A sum of squares for a compass model in a field on an infinite chain with bonds up to third neighbours

Each site has a spin ½ with Pauli matrices X, Y, Z, and a string is a product of these. H is the sum of h over all shifts of the site numbers. Enclose the ground-state energy per site, e₀, for
  h = −X₁X₂ + 2Z₁Z₃ − Y₁Y₄ − 2Y₁

Bounds are rounded outwards (lower ones down, upper ones up). Unless stated otherwise, percentages come from the rounded numbers as printed.

Giving each term its own lowest eigenvalue, e₀ ≥ −6. The aim is to write the energy as a constant plus squares A†A, whose means cannot be negative. H is unchanged by shifts. Average the ground state over them, and write ≃ between operators that then have equal means. In A†A, two strings with real coefficients leave a cross term only if they commute, and a relative factor i reverses that. Take
  A₁ = 3Z₃X₄ + X₄Z₅ − 2Y₁X₃Z₄ − Z₂X₃Y₄
    A₁² = 15 + 6Z₃Z₅ − 12Y₁Y₃Y₄ + 6Z₂Y₃Z₄ ≃ 15 + 6Z₁Z₃ − 12Y₁Y₃Y₄ + 6Z₁Y₂Z₃
  A₂ = 7 − X₁X₂ − X₂X₃ + 4Z₂Z₄ − 2Y₂Y₅ − 4Y₂ + iZ₂X₄
    A₂†A₂ = 88 − 14X₁X₂ − 14X₂X₃ + 56Z₂Z₄ − 28Y₂Y₅ − 56Y₂ + 2X₁X₃ − 2X₁Y₂X₄ − 2Y₂X₃X₄ − 8Y₄ + 16Y₅ + 4X₂X₄Y₅ + 8X₂X₄ ≃ 88 − 28X₁X₂ + 56Z₁Z₃ − 28Y₁Y₄ − 48Y₁ + 10X₁X₃ − 2X₁Y₂X₄ − 2Y₁X₂X₃ + 4X₁X₃Y₄
  A₃ = 6 − 2Y₁Y₄ − X₂X₃ + Z₂Z₄ − X₃X₄ − 4Y₃ − 2iZ₁X₃ − 2iZ₃X₅
    A₃†A₃ = 67 − 24Y₁Y₄ − 12X₂X₃ + 12Z₂Z₄ − 12X₃X₄ − 48Y₃ + 4Y₁X₂X₃Y₄ + 16Y₁Y₃Y₄ − 8X₁X₃Y₄ + 2X₂X₄ + 4X₂Y₃X₅ − 8Z₂Y₃Z₄ + 4Y₃X₄X₅ + 16Z₁Z₃ − 16X₃X₅ ≃ 67 − 24Y₁Y₄ − 24X₁X₂ + 28Z₁Z₃ − 48Y₁ + 4Y₁X₂X₃Y₄ + 16Y₁Y₃Y₄ − 8X₁X₃Y₄ − 14X₁X₃ + 4X₁Y₂X₄ − 8Z₁Y₂Z₃ + 4Y₁X₂X₃
  A₄ = Y₂Y₅ − 6X₃X₄ + X₄X₅ + 4iZ₃X₄ + 3iZ₁Y₃X₄
    A₄†A₄ = 63 − 12Y₂X₃X₄Y₅ − 12X₃X₅ − 48Y₃ + 36Z₁Z₃ ≃ 63 − 12Y₁X₂X₃Y₄ − 12X₁X₃ − 48Y₁ + 36Z₁Z₃
Let W = 4A₁² + 6A₂†A₂ + 3A₃†A₃ + A₄†A₄, and compare it with the energy term by term:
operator | coefficient in W | in 240h
X₁X₂ | 6·(−28) + 3·(−24) = −240 | −240
Z₁Z₃ | 4·6 + 6·56 + 3·28 + 36 = 480 | 480
Y₁Y₄ | 6·(−28) + 3·(−24) = −240 | −240
Y₁ | 6·(−48) + 3·(−48) − 48 = −480 | −480
Y₁Y₃Y₄ | 4·(−12) + 3·16 = 0 | 0
Z₁Y₂Z₃ | 4·6 + 3·(−8) = 0 | 0
X₁X₃ | 6·10 + 3·(−14) − 12 = 6 | 0
X₁Y₂X₄ | 6·(−2) + 3·4 = 0 | 0
Y₁X₂X₃ | 6·(−2) + 3·4 = 0 | 0
X₁X₃Y₄ | 6·4 + 3·(−8) = 0 | 0
Y₁X₂X₃Y₄ | 3·4 − 12 = 0 | 0
1 | 4·15 + 6·88 + 3·67 + 63 = 852 | 0
So 240h ≃ W − 852 − 6X₁X₃. As ⟨W⟩ ≥ 0 and no string's mean exceeds 1 in size, e₀ ≥ (−852 − 6)/240 = −3.575.

For an upper bound, take the state (unnormalized, with Z = 1 on ↑), repeated every two sites:
  −6i|↑↑⟩ + 7|↑↓⟩ + 7|↓↑⟩ + 6i|↓↓⟩ on sites 1 and 2, with ⟨X₁⟩ = ⟨Z₁⟩ = ⟨X₂⟩ = ⟨Z₂⟩ = 0, ⟨Y₁⟩ = ⟨Y₂⟩ = 84/85, ⟨X₁X₂⟩ = 13/85
A term's mean is the product of its parts' means in the blocks. The terms of h and of its shift by 1 give e₀ ≤ [−13/85 − (84/85)·(84/85) − 2·(84/85) − (84/85)·(84/85) − 2·(84/85)]/2 ≤ −3.0295.

Hence −3.575 ≤ e₀ ≤ −3.0295, a gap of 18% of the trial energy's depth below the spectrum's mean (at 0). A ring of 12 sites gives −3.336 (uncertified). Of the unrounded lower bound's slack in that ring, in shares rounded to add up, the squares in turn hold 14%, 52%, 16%, 10%, and the leftover terms 8%.